# A lower bound on the energy of every unrestricted Hartree–Fock determinant with a given spin projection: one Si–H σ bond and one unpaired electron of the radical C=C[SiH2] with its Si–H8 bond stretched to 1.65 Å

The radical C₂H₅Si (SMILES C=C[SiH2], with its heavy atoms numbered from the left), with its Si–H8 bond stretched from 1.45 to 1.65 Å. We keep 3 electrons in 3 localized ROHF/cc-pVDZ orbitals of the doublet, and freeze the other 28. Filled in the mean field: 1 = σ(Si–H8). Half filled: 2 = p(Si). Empty: 3 = σ*(Si–H8).

H = Σ h_pq E_pq + ½ Σ (pq|rs) (E_pq E_rs − δ_qr E_ps), where E_pq = a†_p↑ a_q↑ + a†_p↓ a_q↓. It is defined by these rounded integrals, in units of 10 millihartree, with h_pq = h_qp and (pq|rs) = (qp|rs) = (rs|pq). Any others are zero.
h11 = −134, h22 = −81, h33 = −80, h13 = 3
(11|11) = 54, (11|22) = 29, (11|33) = 48, (22|22) = 32, (22|33) = 29, (33|33) = 47
(12|12) = 2, (13|13) = 12, (23|23) = 2
(11|13) = −7, (22|13) = 4, (33|13) = −6
(12|23) = 2

Proved bounds are rounded outwards, and the gaps between them come from the printed numbers. Means, estimates and other approximate numbers below are rounded one at a time, so a list of them can miss its exact total in the last digit, and one that shows as zero may just be small.

Let E be the lowest energy of any single determinant with two up and one down electron, whose orbitals are real combinations of these and may differ between the spins. A self-consistent field calculation finds only a stationary point. The aim is to prove how far below it the global minimum can be.

## The energy as a quadratic polynomial

A determinant is described by a density matrix γ for each spin, which is symmetric, has γ² = γ, and has the number of electrons as its trace. The mean-field determinant |2↑0⟩ has the energy −239. If δ↑ and δ↓ are the changes in γ from it, and δ is their sum, the energy changes by exactly
Σ_σ tr F_σ δ_σ + ½ Σ (pq|rs) δ_pq δ_rs − ½ Σ_σ Σ (pr|qs) δ_σpq δ_σrs.
Its Fock matrix F_σpq = h_pq + Σ (pq|rs)(γ↑ + γ↓)_rs − Σ (pr|qs) γ_σrs is
for spin up: F11 = −53, F22 = −25, F33 = 31, F13 = −2
for spin down: F11 = −51, F22 = 7, F33 = 33
The exchange term makes this polynomial non-convex. But we may add Σ_σ tr Λ_σ (γ_σ² − γ_σ) for any symmetric matrices Λ, as that is zero for every determinant. It adds tr Λ δ² to the quadratic part. If that makes it positive definite, completing the square gives a lower bound. We settle for the first such bound that comes within 2 millihartree of our upper bound, if one does.

## The natural multipliers

To cancel the linear terms among the filled orbitals and among the empty ones, take Λ = γ (μ − F) γ + (1 − γ)(F − μ)(1 − γ), where μ is free because the trace of δ_σ is zero. That leaves only the elements of F between filled and empty orbitals, which vanish at a stationary point. Choose μ to make the quadratic part as positive as possible:
for spin up, μ = 10: Λ11 = 63, Λ22 = 35, Λ33 = 21
for spin down, μ = −25: Λ11 = 26, Λ22 = 32, Λ33 = 58

Two kinds of change are most likely to make the quadratic part negative, because they move the two spins oppositely and so cost no Coulomb energy. Let Δ = F_aa − F_ii, averaged over the spins that move. Rotating a filled orbital i towards an empty one a, with δ↑_ia = −δ↓_ia = x, gives 2x² (Δ − (ii|aa) − (ia|ia)). Moving occupation, with δ↑_aa = −δ↑_ii = −δ↓_aa = δ↓_ii = x, gives 2x² (Δ − ½ (ii|ii) − ½ (aa|aa) + (ia|ia)). When only one spin can move, either kind gives x² (Δ − (ii|aa) + (ia|ia)).

| i → a | Δ | bracket for rotating | bracket for moving occupation |
| --- | --- | --- | --- |
| 1 → 2, down only | 58 | 31 | 31 |
| 1 → 3 | 84 | 24 | 45.5 |
| 2 → 3, up only | 56 | 29 | 29 |

An exact Cholesky factorization shows that the quadratic part is positive definite on traceless δ↑ and δ↓. Its lowest eigenvalue, for tr δ↑² + tr δ↓² = 1, is about 6.3. Completing the square on the linear terms that remain puts the polynomial's minimum at most 0.14 below −239, so E ≥ −239.14.

## A lower determinant

Going downhill numerically from 40 random starts, and keeping the lowest result, leads to these orbitals, as unnormalized combinations of orbitals 1 to 3:
for spin up: (1, 0, 0.06) and (0, 1, 0)
for spin down: (1, 0, −0.03)
Its occupations are about (2.00, 1.00, 0.00), and its mean of S² is about 0.76. Evaluating its energy exactly gives E ≤ −239.10, which is about 0.10 below the mean field.

## What correlation adds

Let E′ be the lowest energy of any state of 3 electrons.

H is small enough to diagonalize numerically, so we use the ground state and its energy to choose a short trial state, allowing up to six configurations and 20 determinants in all. For an upper bound, mix these configurations, where |2↑0⟩ means a†_1↑ a†_1↓ a†_2↑ acting on the vacuum, and so on:
φ1 = |2↑0⟩
φ2 = |0↑2⟩
φ3 = |↑↓↑⟩ − |↓↑↑⟩
The determinant |2↑0⟩ has the energy −2·134 − 81 + 54 + 2·29 − 2 = −239. By the Slater–Condon rules, the lower triangle of ⟨φi|H + 239|φj⟩ is
φ1: 0
φ2: 12, 101
φ3: 4, −3, 90
Take ψ′ = 20 φ1 − 2 φ2 − φ3. Then ⟨ψ′|H + 239|ψ′⟩ = −638 and ⟨ψ′|ψ′⟩ = 406, so E′ ≤ −239 − 638/406 ≤ −240.57.

So no such determinant comes within 1.43 of the true energy.

## Result

So −239.14 ≤ E ≤ −239.10 is proved for this Hamiltonian. No such determinant is more than 0.04 below the one that was found.

# The same method for one Si–H σ bond and one unpaired electron of the radical C=C[SiH2] with its Si–H8 bond stretched to 2.80 Å

The radical C₂H₅Si (SMILES C=C[SiH2], with its heavy atoms numbered from the left), with its Si–H8 bond stretched from 1.45 to 2.80 Å. We keep 3 electrons in 3 localized ROHF/cc-pVDZ orbitals of the doublet, and freeze the other 28. Filled in the mean field: 1 = σ(Si–H8). Half filled: 2 = p(Si). Empty: 3 = σ*(Si–H8).

H = Σ h_pq E_pq + ½ Σ (pq|rs) (E_pq E_rs − δ_qr E_ps), where E_pq = a†_p↑ a_q↑ + a†_p↓ a_q↓. It is defined by these rounded integrals, in units of 10 millihartree, with h_pq = h_qp and (pq|rs) = (qp|rs) = (rs|pq). Any others are zero.
h11 = −96, h22 = −72, h33 = −81, h13 = −1
(11|11) = 39, (11|22) = 23, (11|33) = 37, (22|22) = 33, (22|33) = 26, (33|33) = 39
(12|12) = 2, (13|13) = 13, (23|23) = 2
(11|13) = −5, (22|13) = 7, (33|13) = −3
(12|23) = 1

Let E be the lowest energy of any single determinant with two up and one down electron, whose orbitals are real combinations of these and may differ between the spins.

## The energy as a quadratic polynomial

The mean-field determinant |2↑0⟩ has the energy −181.
Its Fock matrix F_σpq = h_pq + Σ (pq|rs)(γ↑ + γ↓)_rs − Σ (pr|qs) γ_σrs is
for spin up: F11 = −36, F22 = −28, F33 = 4
for spin down: F11 = −34, F22 = 5, F33 = 6, F13 = 1

## The natural multipliers

Choose μ to make the quadratic part as positive as possible:
for spin up, μ = 4: Λ11 = 40, Λ22 = 32, Λ33 = 0
for spin down, μ = −23: Λ11 = 11, Λ22 = 28, Λ33 = 29

| i → a | Δ | bracket for rotating | bracket for moving occupation |
| --- | --- | --- | --- |
| 1 → 2, down only | 39 | 18 | 18 |
| 1 → 3 | 40 | −10 | 14 |
| 2 → 3, up only | 32 | 8 | 8 |

Here the quadratic part isn't positive. Its lowest eigenvalue, for tr δ↑² + tr δ↓² = 1, is about −5.9. For example, with the nonzero elements
δ↑13 = −1, δ↓13 = 1
it is −20. Either there is a lower determinant, or these multipliers are too weak to show that there isn't.

## A lower determinant

Going downhill numerically from 40 random starts, and keeping the lowest result, leads to these orbitals, as unnormalized combinations of orbitals 1 to 3:
for spin up: (1, 0, 0.49) and (0, 1, 0)
for spin down: (1, 0, −0.49)
Its occupations are about (1.61, 1.00, 0.39), and its mean of S² is about 1.37. Evaluating its energy exactly gives E ≤ −183.56, which is about 2.56 below the mean field.

Its Fock matrix, which the working uses unrounded, has these elements, apart from any that round to zero:
for spin up: F11 = −27.8, F22 = −27.6, F33 = 2.1, F13 = −19.4
for spin down: F11 = −33.7, F22 = 7, F33 = −0.6, F13 = 21.1

With the same rule for Λ about this determinant, the best choice is μ = −13 for spin up and μ = −9 for spin down.

The quadratic part's lowest eigenvalue is then about −0.76, which isn't enough.

## Using the limits on the occupations

So far nothing says directly that each occupation lies between 0 and 1. The term (pp|pp) δ↑_pp δ↓_pp can then be negative even for a filled or an empty orbital, by taking one spin's occupation outside that range. But γ↑_pp γ↓_pp and (1 − γ↑_pp)(1 − γ↓_pp) are nonnegative, so we may subtract multiples of them, which cancels part of that term. Tuning for the most positive quadratic part, with a penalty on large multiples, and then rounding, subtract
17(1 − γ↑11)(1 − γ↓11) + 12 γ↑33 γ↓33

With the same rule for Λ about this determinant, the best choice is μ = −16 for spin up and μ = −9 for spin down.

The quadratic part's lowest eigenvalue is then about −0.11, which isn't enough.

## Tuning all the multipliers

Large enough multipliers always make the quadratic part positive, but they leave a linear term, and completing the square then costs something. Tuning all the multipliers numerically for the best bound, with a safety margin so that the quadratic part stays positive when they are rounded, gives
for spin up: Λ11 = 26.7, Λ22 = 14.4, Λ33 = 22.2, Λ13 = −2.2
for spin down: Λ11 = 29.5, Λ22 = 16.7, Λ33 = 24.2, Λ13 = −7.4
with no products of occupations subtracted.

An exact Cholesky factorization shows that the quadratic part is positive definite on traceless δ↑ and δ↓. Its lowest eigenvalue, for tr δ↑² + tr δ↓² = 1, is about 0.23. Completing the square on the linear terms that remain puts the polynomial's minimum at most 0.01 below −183.56, so E ≥ −183.57.

## What correlation adds

Let E′ be the lowest energy of any state of 3 electrons.

H is small enough to diagonalize numerically, so we use the ground state and its energy to choose a short trial state, allowing up to six configurations and 20 determinants in all. For an upper bound, mix these configurations, where |2↑0⟩ means a†_1↑ a†_1↓ a†_2↑ acting on the vacuum, and so on:
φ1 = |2↑0⟩
φ2 = |0↑2⟩
φ3 = |↑↑↓⟩ − 2|↑↓↑⟩ + |↓↑↑⟩
The determinant |2↑0⟩ has the energy −2·96 − 72 + 39 + 2·23 − 2 = −181. By the Slater–Condon rules, the lower triangle of ⟨φi|H + 181|φj⟩ is
φ1: 0
φ2: 13, 36
φ3: −3, 3, 42
Take ψ′ = 20 φ1 − 7 φ2 + φ3. Then ⟨ψ′|H + 181|ψ′⟩ = −1996 and ⟨ψ′|ψ′⟩ = 455, so E′ ≤ −181 − 1996/455 ≤ −185.38.

So no such determinant comes within 1.81 of the true energy.

## Result

So −183.57 ≤ E ≤ −183.56 is proved for this Hamiltonian. No such determinant is more than 0.01 below the one that was found.

# The same method for one N=O bond of nitrosomethane with its N–O bond stretched to 1.40 Å

Nitrosomethane (CH₃NO, SMILES CN=O), with its N–O bond stretched from 1.21 to 1.40 Å. We keep 4 electrons in 4 localized RHF/6-31G* orbitals, and freeze the other 20. Filled in the mean field: 1 = σ(N–O), 2 = π(N–O). Empty: 3 = π*(N–O), 4 = σ*(N–O).

H = Σ h_pq E_pq + ½ Σ (pq|rs) (E_pq E_rs − δ_qr E_ps), where E_pq = a†_p↑ a_q↑ + a†_p↓ a_q↓. It is defined by these rounded integrals, in units of 10 millihartree, with h_pq = h_qp and (pq|rs) = (qp|rs) = (rs|pq). Any others are zero.
h11 = −285, h22 = −216, h33 = −186, h44 = −189, h14 = 14, h23 = 13
(11|11) = 79, (11|22) = 58, (11|33) = 57, (11|44) = 72, (22|22) = 56, (22|33) = 52, (22|44) = 57, (33|33) = 59, (33|44) = 58, (44|44) = 72
(12|12) = 5, (13|13) = 2, (14|14) = 21, (23|23) = 18, (24|24) = 3, (34|34) = 3
(11|14) = −2, (11|23) = −2, (22|14) = −6, (22|23) = −8, (33|14) = 4, (33|23) = 4, (44|14) = −2, (44|23) = −2
(12|24) = −1, (12|34) = 4, (13|24) = 2, (13|34) = 1, (14|23) = 15

Let E be the lowest energy of any single determinant with two up and two down electrons, whose orbitals are real combinations of these and may differ between the spins.

## The energy as a quadratic polynomial

The mean-field determinant |2200⟩ has the energy −645.
Its Fock matrix F_σpq = h_pq + Σ (pq|rs)(γ↑ + γ↓)_rs − Σ (pr|qs) γ_σrs is
for both spins: F11 = −95, F22 = −49, F33 = 12, F44 = 45, F14 = 1, F23 = 1

## The natural multipliers

Choose μ to make the quadratic part as positive as possible:
for both spins, μ = −15: Λ11 = 80, Λ22 = 34, Λ33 = 27, Λ44 = 60

| i → a | Δ | bracket for rotating | bracket for moving occupation |
| --- | --- | --- | --- |
| 1 → 3 | 107 | 48 | 40 |
| 1 → 4 | 140 | 47 | 85.5 |
| 2 → 3 | 61 | −9 | 21.5 |
| 2 → 4 | 94 | 34 | 33 |

Here the quadratic part isn't positive. Its lowest eigenvalue, for tr δ↑² + tr δ↓² = 1, is about −6.9. For example, with the nonzero elements
δ↑23 = 1, δ↓23 = −1
it is −18. Either there is a lower determinant, or these multipliers are too weak to show that there isn't.

## A lower determinant

Going downhill numerically from 40 random starts, and keeping the lowest result, leads to these orbitals, as unnormalized combinations of orbitals 1 to 4:
for spin up: (1, 0, 0, 0) and (0, 1, 0.47, 0)
for spin down: (1, 0, 0, −0.09) and (0, 1, −0.36, 0)
Its occupations are about (1.99, 1.70, 0.30, 0.01), and its mean of S² is about 0.51. Evaluating its energy exactly gives E ≤ −646.45, which is about 1.45 below the mean field.

Its Fock matrix, which the working uses unrounded, has these elements, apart from any that round to zero:
for spin up: F11 = −94.7, F22 = −37.1, F33 = 3.4, F44 = 45.4, F14 = −0.5, F23 = −24.9
for spin down: F11 = −94.8, F22 = −51.1, F33 = 11.9, F44 = 44.6, F14 = 12.2, F23 = 25.7

With the same rule for Λ about this determinant, the best choice is μ = −19 for spin up and μ = −18 for spin down.

The quadratic part's lowest eigenvalue is then about −1.7, which isn't enough.

## Using the limits on the occupations

Tuning for the most positive quadratic part, with a penalty on large multiples, and then rounding, subtract
23(1 − γ↑22)(1 − γ↓22) + 24 γ↑33 γ↓33

With the same rule for Λ about this determinant, the best choice is μ = −19 for spin up and μ = −17 for spin down.

The quadratic part's lowest eigenvalue is then about −0.97, which isn't enough.

## Tuning all the multipliers

Tuning all the multipliers numerically for the best bound, with a safety margin so that the quadratic part stays positive when they are rounded, gives
for spin up: Λ11 = 75.3, Λ22 = 35.9, Λ33 = 40.3, Λ44 = 65.1, Λ23 = −1.9
for spin down: Λ11 = 77.7, Λ22 = 38.4, Λ33 = 36.1, Λ44 = 63.1, Λ14 = −1.4, Λ23 = −1.2
with no products of occupations subtracted.

An exact Cholesky factorization shows that the quadratic part is positive definite on traceless δ↑ and δ↓. Its lowest eigenvalue, for tr δ↑² + tr δ↓² = 1, is about 0.17. Completing the square on the linear terms that remain puts the polynomial's minimum at most 1.12 below −646.45, so E ≥ −647.57.

That leaves room for a lower determinant, so we try 260 more random starts, but they do no better than the first 40.

## What correlation adds

Let E′ be the lowest energy of any state of 4 electrons.

H is small enough to diagonalize numerically, so we use the ground state and its energy to choose a short trial state, allowing up to six configurations and 20 determinants in all. For an upper bound, mix these configurations, where |2200⟩ means a†_1↑ a†_1↓ a†_2↑ a†_2↓ acting on the vacuum, and so on:
φ1 = |2200⟩
φ2 = |2020⟩
φ3 = |↑↑↓↓⟩ − 2|↑↓↑↓⟩ + |↑↓↓↑⟩ + |↓↑↑↓⟩ − 2|↓↑↓↑⟩ + |↓↓↑↑⟩
φ4 = |0202⟩
φ5 = |0022⟩
The determinant |2200⟩ has the energy −2·285 − 2·216 + 79 + 56 + 4·58 − 2·5 = −645. By the Slater–Condon rules, the lower triangle of ⟨φi|H + 645|φj⟩ is
φ1: 0
φ2: 18, 65
φ3: 90, 66, 1698
φ4: 21, 0, 66, 185
φ5: 0, 21, 90, 18, 252
Take ψ′ = 20 φ1 − 4 φ2 − φ3 − 2 φ4 + φ5. Then ⟨ψ′|H + 645|ψ′⟩ = −4058 and ⟨ψ′|ψ′⟩ = 433, so E′ ≤ −645 − 4058/433 ≤ −654.37.

So no such determinant comes within 6.8 of the true energy.

## Result

So −647.57 ≤ E ≤ −646.45 is proved for this Hamiltonian. No such determinant is more than 1.12 below the one that was found.